Eight particles with springs and Coulomb repulsion in two dimensions: the lowest level of each permutation symmetry

Eight particles of equal mass move in the two-dimensional continuum at zero total momentum, with H = Σpᵢ²/2m + Σv(rᵢⱼ) over 28 pairs and v(r) = r² + 0.5/r. Units are ħ = m = 1. Functions of their positions are sorted by Young diagrams, from the symmetric [8] to the antisymmetric [1,1,1,1,1,1,1,1]. Bound the bottom E of the spectrum for each diagram with at most four rows. Which orderings follow?

Bounds are rounded outwards (lower ones down, upper ones up). Gaps come from the printed numbers.

Pairs. At zero total momentum H is the sum over pairs of ap² + v with a = 2/8 (Hall–Post), so an even pair is above that operator's lowest even level, and an odd pair above its lowest odd one. These are at least 1.999 and 2.596. On average, even pairs outnumber odd ones by the diagram's content, Σ(column − row).
Stars. H is also half the sum, over each choice of a central particle, of the others moving independently around it in ap² + v with a = 1/7 (Lévy-Leblond). They must fill its levels as if each column of the diagram were one kind of fermion. Let Fₙ be the sum of the lowest n states; labels such as 1p count the levels within a partial wave. A column of length n then contributes [(8 − n)Fₙ + nFₙ₋₁]/2. The lowest states are at or above 1.811 (1s), 2.181 (1p ×2) and 2.790 (1d ×2).
diagram | content | even, odd pairs | pairs: E ≥
[8] | 28 | 28, 0 | 55.97
[7,1] | 20 | 24, 4 | 58.36
[6,2] | 14 | 21, 7 | 60.15
[6,1,1] | 12 | 20, 8 | 60.74
[5,3] | 10 | 19, 9 | 61.34
[5,2,1] | 7 | 17.5, 10.5 | 62.24
[5,1,1,1] | 4 | 16, 12 | 63.13
[4,4] | 8 | 18, 10 | 61.94
[4,3,1] | 4 | 16, 12 | 63.13
[4,2,2] | 2 | 15, 13 | 63.73
[4,2,1,1] | 0 | 14, 14 | 64.33
[3,3,2] | 0 | 14, 14 | 64.33
[3,3,1,1] | −2 | 13, 15 | 64.92
[3,2,2,1] | −4 | 12, 16 | 65.52
[2,2,2,2] | −8 | 10, 18 | 66.71
Stars beat pairs for none of these; for [2,2,2,2] they give 4 F₄ + 4 F₃ ≥ 60.54.

Upper bounds come from one determinant for each column, a product that has exactly that symmetry because the columns fill nested sets of oscillator orbitals, the lowest being exp(−r²/2s), filled in the order x, y, xx, xy, …. With Q quanta, their internal kinetic energy is (Q + 7)/2s, and their potential energy is a sum of Talmi integrals Iₖ, the means of v in the densities r²ᵏ exp(−r²/2s). As v is convex in r², any tangent α + λr² lies below it, and that solvable problem bounds E from the same side (envelope theory). The gap to the best lower bound is relative to the trial state's kinetic energy.
diagram | Q | ⟨V⟩ | s | E ≤ | envelope: E ≥ | gap
[8] | 0 | 28I₀ | 0.402 | 58.90 | 46.31 | 34%
[7,1] | 1 | 24I₀ + 4I₁ | 0.375 | 61.28 | 49.34 | 27%
[6,2] | 2 | (83/4)I₀ + (13/2)I₁ + (3/4)I₂ | 0.354 | 63.78 | 52.51 | 29%
[6,1,1] | 2 | 20I₀ + 8I₁ | 0.353 | 63.48 | 52.51 | 21%
[5,3] | 3 | (73/4)I₀ + (15/2)I₁ + (9/4)I₂ | 0.338 | 66.46 | 55.78 | 35%
[5,2,1] | 3 | 17I₀ + 10I₁ + I₂ | 0.337 | 65.96 | 55.78 | 25%
[5,1,1,1] | 4 | (31/2)I₀ + (45/4)I₁ − I₂ + (9/4)I₃ | 0.326 | 69.11 | 59.14 | 35%
[4,4] | 4 | (33/2)I₀ + 7I₁ + (9/2)I₂ | 0.327 | 69.37 | 59.14 | 44%
[4,3,1] | 4 | (59/4)I₀ + (21/2)I₁ + (11/4)I₂ | 0.324 | 68.65 | 59.14 | 33%
[4,2,2] | 4 | 14I₀ + 12I₁ + 2I₂ | 0.323 | 68.34 | 59.14 | 27%
[4,2,1,1] | 5 | (209/16)I₀ + (209/16)I₁ − (21/16)I₂ + (51/16)I₃ | 0.315 | 71.73 | 62.56 | 39%
[3,3,2] | 5 | 12I₀ + 12I₁ + 4I₂ | 0.313 | 71.06 | 62.56 | 35%
[3,3,1,1] | 6 | (91/8)I₀ + (107/8)I₁ − (7/8)I₂ + (33/8)I₃ | 0.307 | 74.62 | 66.05 | 40%
[3,2,2,1] | 6 | (83/8)I₀ + (117/8)I₁ − (3/8)I₂ + (27/8)I₃ | 0.306 | 74.14 | 66.05 | 38%
[2,2,2,2] | 8 | (489/64)I₀ + (255/16)I₁ − (37/32)I₂ + (63/16)I₃ + (105/64)I₄ | 0.294 | 80.27 | 73.16 | 28%

What follows. The bounds order 45 of the 105 pairs of diagrams, through chains of these steps: [8] is below [6,2], [6,1,1], [5,3], [5,2,1], [5,1,1,1], [4,4] and [4,3,1]; [7,1] is below [5,3], [5,2,1], [5,1,1,1], [4,4], [4,3,1], [4,2,2], [4,2,1,1] and [3,3,2]; [6,2] is below [4,2,1,1], [3,3,2], [3,3,1,1] and [3,2,2,1]; [6,1,1] is below [4,2,2], [4,2,1,1], [3,3,2], [3,3,1,1] and [3,2,2,1]; [5,3], [5,1,1,1], [4,4], [4,3,1], [4,2,2], [4,2,1,1] and [3,3,2] are below [2,2,2,2]; [5,2,1] is below [3,3,1,1], [3,2,2,1] and [2,2,2,2].